Branching on symmetry in a 2-RDM bound: one C=O bond and two lone pairs of the cation O[CH+]F with its H4–O–C–F dihedral at 0°

The cation CH₂FO⁺ (SMILES O[CH+]F), with its H4–O–C–F dihedral at 0°. Bond lengths in Å: O–C 1.22. We keep 8 electrons in 6 localized RHF/cc-pVDZ orbitals, and freeze the other 16. Filled in the mean field: 1 = σ(O–C), 2 = sp(O), 3 = p(F), 4 = π(O–C). Empty: 5 = π*(O–C), 6 = σ*(O–C).

H = Σ h_pq E_pq + ½ Σ (pq|rs)(E_pq E_rs − δ_qr E_ps), where E_pq = a_p†a_q + b_p†b_q, and a and b annihilate up and down electrons. Our bounds are for this finite model, defined by these rounded integrals, with h_pq = h_qp, (pq|rs) = (qp|rs) = (rs|pq) and all others zero. Repulsion integrals under 5 were replaced by their mean field. All energies are in millihartree.
h11 = −5638, h22 = −4875, h33 = −3458, h44 = −4659, h55 = −3613, h66 = −3856, h12 = −208, h16 = −514, h26 = −132, h34 = 1, h35 = 123, h45 = −413
(11|11) = 927, (11|22) = 630, (11|33) = 311, (11|44) = 676, (11|55) = 545, (11|66) = 769, (22|22) = 885, (22|33) = 230, (22|44) = 655, (22|55) = 421, (22|66) = 573, (33|33) = 840, (33|44) = 268, (33|55) = 408, (33|66) = 342, (44|44) = 675, (44|55) = 474, (44|66) = 597, (55|55) = 563, (55|66) = 551, (66|66) = 710
(12|12) = 44, (14|14) = 82, (15|15) = 23, (16|16) = 174, (24|24) = 59, (25|25) = 21, (26|26) = 35, (34|34) = 5, (35|35) = 62, (45|45) = 110, (46|46) = 33, (56|56) = 42
(11|16) = 95, (11|26) = 48, (11|35) = −57, (11|45) = 56, (22|12) = 53, (22|16) = 155, (22|34) = −20, (22|35) = −40, (22|45) = 157, (33|12) = −18, (33|16) = −43, (33|26) = 22, (33|34) = −11, (33|35) = 139, (33|45) = −55, (44|12) = 18, (44|16) = 117, (44|26) = 15, (44|34) = −12, (44|35) = −47, (44|45) = 121, (55|12) = −7, (55|16) = −41, (55|26) = 31, (55|34) = 14, (55|35) = −42, (55|45) = −45, (66|16) = 46, (66|26) = 39, (66|34) = 5, (66|35) = −52, (66|45) = 25
(12|16) = 24, (12|26) = 20, (12|45) = 16, (13|15) = −5, (14|23) = −5, (14|24) = 32, (14|25) = 24, (14|36) = −8, (14|46) = 19, (14|56) = 45, (15|24) = 11, (15|46) = 24, (15|56) = −16, (16|26) = −12, (16|34) = −18, (16|35) = 6, (16|45) = 106, (23|24) = −5, (24|25) = 32, (24|46) = 15, (24|56) = 10, (25|56) = 13, (26|45) = −14, (34|35) = −11, (34|45) = −19, (36|56) = −8

We want a narrow window on the energy E of the lowest singlet. Does symmetry help more than further positivity conditions? The variational 2-RDM (two-electron reduced density matrix) lower bound, or bootstrap, is a semidefinite program. Its unknowns are the one- and two-body moments (expectation values), and it minimizes ⟨H⟩ under conditions that the true state meets. The moments that it finds, the minimizer, need not be those of any state. They can be taken real, and averaged over spin rotations and the changes of orbitals' signs that leave H unchanged. We start with the sum rules ⟨N⟩ = 8, ⟨E_pq N⟩ = 8⟨E_pq⟩ and ⟨S²⟩ = 0, and with ⟨O†O⟩ ≥ 0 for every O that removes two electrons (the P condition), adds two (Q) or moves one (G). Our plan from the start is to branch on a symmetry. In the first step we compare that with some cheap conditions, and then we set a target for the gap. At each later step we try further conditions, going on to larger ones, up to a limit, if none gains much. We shortlist them by their results, and from that list keep the cheapest that meets the target, or else the cheapest that gains at least two thirds as much as the best.

For orbital 1, say, n1 = E11, m1 = 2 − n1, S1 is its spin, and z1, s1 and d1 project on zero, single and double occupation. A configuration lists the number of electrons in each orbital. The upper bound comes from a trial state, here the lowest singlet eigenvector, at −23274.746. Its main configurations, with their weights rounded down, are 222200 97.2%, 222020 0.97%, 122111 0.73%, 222110 0.51%, 022202 0.27%, 220220 0.12%. Numbers are computed in floating point unless they are called proved. Proved bounds are rounded outwards. Unproved energies and gains can be off by 1 in their last digit, as we round them so that they add up. Working uses the printed numbers, an expectation value given without working uses the unrounded moments, and a 0 may be a small number rounded.

Step 1. P, Q and G give −23275.793, which leaves a gap of 1.047. We show a few of the moments, rounded, in units of 10⁻⁴. We mostly pick ones that differ a lot from the trial state's, or that a test below depends on.
moment | meaning | trial state | minimizer
n5 | electrons in π*(O–C) | 363 | 380
z3 | p(F) empty | 13 | 14
n5n6 | electrons in π*(O–C) times electrons in σ*(O–C) | 87 | 126
S3·S4 | spin correlation of p(F) and π(O–C) | 0 | −3
S5·S6 | spin correlation of π*(O–C) and σ*(O–C) | −24 | −34
E54 | an electron from π(O–C) to π*(O–C) | −881 | −899
E51E64 | electrons from σ(O–C) to π*(O–C) and from π(O–C) to σ*(O–C) | 303 | 195
Against the trial state, the minimizer changes the terms of H that move no electrons by +2.38. Among the others, it saves most on moving two electrons from σ(O–C) and π(O–C) to π*(O–C) and σ*(O–C) (−1.43), then an electron from π(O–C) to π*(O–C) (−0.59), then a pair from σ(O–C) to σ*(O–C) (−0.58).

To find the numbered tests, we scan thousands of simple inequalities at the minimizer, and pick a few that it breaks, favouring short ones with a large estimated gain.

(1) W = 2 S3·S4 − S3·S6 vanishes unless p(F) has an unpaired electron. If only orbital 4 has one too, W ≥ −3/2, and if only 6 has, W ≥ −¼. If both have, W is ¼ in the quartet and −¼ ± ½√7 in the doublets. So, rounding down, W ≥ −(13/8) s3.
⟨(13/8) s3 + 2 S3·S4 − S3·S6⟩ = (13/8)(1) + 2(−3) − 3 ≈ −7.4, which is impossible. The trial state gives 0.3.

Erdahl's T1 condition is ⟨O†O + OO†⟩ ≥ 0 for any sum O of products of three annihilators. The three-body terms cancel. T2 is like T1, but for products of a creator followed by two annihilators. Braces limit O to some orbitals. Three sets in braces give the orbitals for each of O's three factors. Doublet or quartet limits O to that spin. We can ask that a few orbitals have a positive reduced density matrix, with only the electron numbers and spins that the other orbitals can complete. Its higher moments are new unknowns, shared with any other condition on those orbitals.
A condition's cost is its number of Lagrange multipliers: one for an equation or inequality, and r(r + 1)/2 for each spin block with r rows, which makes 2034 for P, Q and G. Its least eigenvalue is that of its matrix at the current minimizer, in the moments' units, with a row for each distinct product of operators. Its gain is the rise in the bound when we add it and solve again. A density matrix has a row for each allowed state. Higher moments are chosen to make the least eigenvalue as large as possible, even where kept conditions share them.
To search for good orbitals for a type of condition, we estimate the gains of many choices, solve with up to three of the most promising, and list the best. Other candidates may just take the orbitals of a numbered test. In all we solve with 11 conditions, and list 5.
condition | cost | least eigenvalue | gain
quartet T2 on {3}†{1,4,5}{3,4,5} | 21 | −1.6 | 0.045
T1 on {1,2,6} | 37 | −0.59 | 0.002
T1 on {6}{1,4}{1,2,4} | 42 | −0.56 | 0.001
density matrix of {1,4,6} | 91 | −0.38 | 0.146
density matrix of {3,4,6} | 91 | −0.44 | 0.047

Now consider symmetry. Every term of H changes the number of electrons in {1,2,6} by an even amount, so an eigenstate can be taken to have a definite parity there, which is that of the number of singly occupied orbitals.
{1,2,6} is even in the trial state, which requires four inequalities. The minimizer does worst on s1 + s2 − s6 ≥ 0, with ⟨s1 + s2 − s6⟩ = 80 + 7 − 86 = 1, which passes this test.

We can add the density matrix of such a set with both parities, or branch: solve once with only its even states and once with only its odd ones, and take the lower of the two bounds.
orbitals | both parities | even | odd | gain
{1,2,6} | −23275.686 | −23275.643 | −22841.643 | 0.150
As planned, we branch on {1,2,6}, which gains more than the best of the conditions above, though we put a low cap on their cost. The density matrix with both parities already gives 0.107 of that gain. Adding all of T1 instead would gain 0.470 at a cost of 2695. The odd branch is already above the trial state, so only the even one needs more work, and its gap is 0.897. We set a target of 0.1. From now on, a density matrix keeps only the states that can occur in that branch.

Step 2.
moment | meaning | trial state | minimizer
z3 | p(F) empty | 13 | 14
m1n5 | holes in σ(O–C) times electrons in π*(O–C) | 84 | 108
n5n6 | electrons in π*(O–C) times electrons in σ*(O–C) | 87 | 119
S3·S6 | spin correlation of p(F) and σ*(O–C) | 0 | 3
E61E54 | electrons from σ(O–C) to σ*(O–C) and from π(O–C) to π*(O–C) | −1581 | −1629

The negative eigenvalues of the whole T1 matrix, over spin orbitals, add up to −64 in those units, with most weight on products of the orbitals 456 (18%), 155 (12%), 156 (11%) and 145 (9%). Those of T2 add up to −620, led by 4†15 (6%), 5†46 (5%), 4†45 (4%) and 4†46 (4%).

(2) An odd number of electrons in σ*(O–C) leaves a net spin. With Y = n6 − 1 and T = 2 S3 − S6, Y + 2Tz is odd, so its square is at least 1, and averaging over rotations gives 3Y² + 4T² ≥ 3.
⟨Y²⟩ = ⟨1 − n6 + 2 d6⟩ = 10000 − 158 + 2(37) = 9916
⟨T²⟩ = ⟨3 s3 + ¾ s6 − 4 S3·S6⟩ = 3(1) + ¾(83) − 4(3) ≈ 53
⟨3Y² + 4T² − 3⟩ = 3(9916) + 4(53) − 30000 = −40, which is impossible. The trial state gives 9.5.

(3) W = S3·S4 − S3·S6 vanishes unless p(F) has an unpaired electron. If only orbital 4 has one too, W ≥ −¾, and if only 6 has, W ≥ −¼. If both have, W is 0 in the quartet and ±½√3 in the doublets. So, rounding down, W ≥ −⅞ s3.
⟨⅞ s3 + S3·S4 − S3·S6⟩ = ⅞(1) + (−2) − 3 ≈ −4.1, which is impossible. The trial state gives 0.2.

T2′ extends T2 by letting each of its two squares add its own single annihilators, on any of the same orbitals, to O.
We solve with 25 conditions, and list 12. From a long list like this one we also drop some at random, but never the best of all.
condition | cost | least eigenvalue | gain
(3) alone | 1 | – | 0.036
density matrix of {3,6} | 15 | −1.4 | 0.023
quartet T2 on {4,5}†{1,5,6}{4,5,6} | 78 | −6.4 | 0.129
density matrix of {1,4,6} | 80 | −0.38 | 0.089
density matrix of {1,3,6} | 80 | −0.52 | 0.056
T2′ on {3,4}†{3}{4,6} | 115 | −4.1 | 0.038
(3) for every choice of orbitals | 120 | – | 0.038
T1 on {1,6}{4,6}{1,4,5} | 130 | −3.7 | 0.038
T2 on {4,5}†{1,6}{4,5} | 172 | −6.4 | 0.134
T1 on {1,4,5,6} | 220 | −4.6 | 0.048
T1 on {5,6}{1,5,6}{1,2,4,6} | 328 | −5.3 | 0.064
density matrix of {1,4,5,6} | 364 | −0.85 | 0.505
We keep the density matrix of {1,4,5,6}, and the gap falls to 0.392.

Step 3.
moment | meaning | trial state | minimizer
m4 | holes in π(O–C) | 337 | 342
n5 | electrons in π*(O–C) | 363 | 370
n6 | electrons in σ*(O–C) | 149 | 154
E61² | a pair from σ(O–C) to σ*(O–C) | −1048 | −1060
E61E54 | electrons from σ(O–C) to σ*(O–C) and from π(O–C) to π*(O–C) | −1581 | −1602

The negative eigenvalues of T1 add up to −11, led by 456 (19%), 455 (12%), 155 (11%) and 156 (11%). Those of T2 add up to −155, led by 5†46 (5%), 4†15 (4%), 4†45 (4%) and 2†25 (3%).

We solve with 31 conditions, and list 12.
condition | cost | least eigenvalue | gain
density matrix of {1,2,5} | 80 | −0.06 | 0.063
T2′ on {1,2,3}†{2}{2,3,4} | 297 | −0.52 | 0.004
quartet T2 on {1,2,5,6} | 300 | −0.36 | 0.011
quartet T2 on {3,4,5}†{1,4,5,6}{2,4,5,6} | 465 | −1.0 | 0.038
T2′ on {1,2,5} | 606 | −0.27 | 0.008
T2 on {1,2}†{1,2,6}{3,4,5} | 837 | −0.47 | 0.010
T1 on {1,3,4,5,6} | 875 | −0.84 | 0.003
T2′ on {3,4,5}†{4,5}{1,2,6} | 1347 | −1.0 | 0.043
doublet T2 on {1,2,3,4,5,6}†{4,5}{1,5,6} | 2211 | −0.95 | 0.018
all of T1 | 2695 | −1.9 | 0.053
quartet T2 on {1,2,3,4,6}†{1,3,4,5,6}{2,3,4,5,6} | 2850 | −0.98 | 0.103
T2 on {1,3,4,5}†{3,4,5,6}{1,3,4,5,6} | 5476 | −0.59 | 0.025
We keep quartet T2 on {1,2,3,4,6}†{1,3,4,5,6}{2,3,4,5,6}, and the gap falls to 0.289.

Step 4.
moment | meaning | trial state | minimizer
m1 | holes in σ(O–C) | 135 | 138
n5 | electrons in π*(O–C) | 363 | 367
n6 | electrons in σ*(O–C) | 149 | 153
E61² | a pair from σ(O–C) to σ*(O–C) | −1048 | −1057
E61E54 | electrons from σ(O–C) to σ*(O–C) and from π(O–C) to π*(O–C) | −1581 | −1601
Against the trial state, the minimizer changes the terms of H that move no electrons by +0.812. Among the others, it saves most on moving two electrons from σ(O–C) and π(O–C) to π*(O–C) and σ*(O–C) (−0.380), then a pair from σ(O–C) to σ*(O–C) (−0.173), then a pair from π(O–C) to π*(O–C) (−0.141).

The negative eigenvalues of T2 add up to −45, led by 5†46 (6%), 4†45 (5%), 2†35 (5%) and 4†15 (5%).

We solve with 4 conditions, and list 3.
condition | cost | least eigenvalue | gain
density matrix of {1,2,5,6} | 159 | −0.07 | 0.141
quartet T2 | 4095 | −0.74 | 0.035
doublet T2 on {1,3,4,5,6}†{3,5,6}{1,4,5,6} | 5050 | −0.30 | 0.002
We keep the density matrix of {1,2,5,6}, and the gap falls to 0.148.

Step 5. The unit is now 10⁻⁵.
moment | meaning | trial state | minimizer
m2 | holes in sp(O) | 141 | 148
n5 | electrons in π*(O–C) | 3625 | 3650
n6 | electrons in σ*(O–C) | 1495 | 1513
E61² | a pair from σ(O–C) to σ*(O–C) | −10475 | −10537
E61E54 | electrons from σ(O–C) to σ*(O–C) and from π(O–C) to π*(O–C) | −15806 | −15877

The negative eigenvalues of T1 add up to −2, led by 166 (63%), 456 (28%), 155 (4%) and 266 (2%). Those of T2 add up to −152, led by 6†16 (6%), 1†16 (5%), 4†45 (4%) and 3†34 (4%).

A triangle inequality says that the probabilities of an occupation pattern on three spin orbitals and of its opposite have a nonnegative sum.
We solve with 9 conditions, and list 6.
condition | cost | least eigenvalue | gain
density matrix of {1,3,4,5} | 159 | −0.20 | 0.029
all triangle inequalities | 440 | 2.0 | 0.000
all of T1 | 2695 | −0.82 | 0.002
T2′ on {3,4,5,6} | 2928 | −0.43 | 0.000
quartet T2 | 4095 | −1.5 | 0.010
T2′ on {1,2,4,5,6} | 10455 | −11 | 0.059
We keep T2′ on {1,2,4,5,6}, and the gap falls to 0.089.

That meets the target. Without branching, the same additions and the density matrix of {1,2,6} with both parities would leave 0.090. For comparison, the even branch would leave 0.527 with all of T1 at a cost of 2695, or 0.019 with all of T2′ at a cost of 30201.

For the conditions that we kept, the Lagrange multipliers write H as a constant plus terms with nonnegative expectation values (a sum-of-squares certificate, too long to print). Rounding them and the trial state, checking in exact arithmetic and rounding the result outwards proves that the odd branch is at least −22841.643, and that −23274.835 ≤ E ≤ −23274.745.
Evaluating the certificate in the trial state shows where the remaining gap is, rounded so as to add up: 0.013 in Q, 0.028 in G, 0.009 in the density matrix of {1,4,5,6}, 0.013 in quartet T2 on {1,2,3,4,6}†{1,3,4,5,6}{2,3,4,5,6}, 0.004 in the density matrix of {1,2,5,6} and 0.022 in T2′ on {1,2,4,5,6}. The other conditions have under 0.001 each.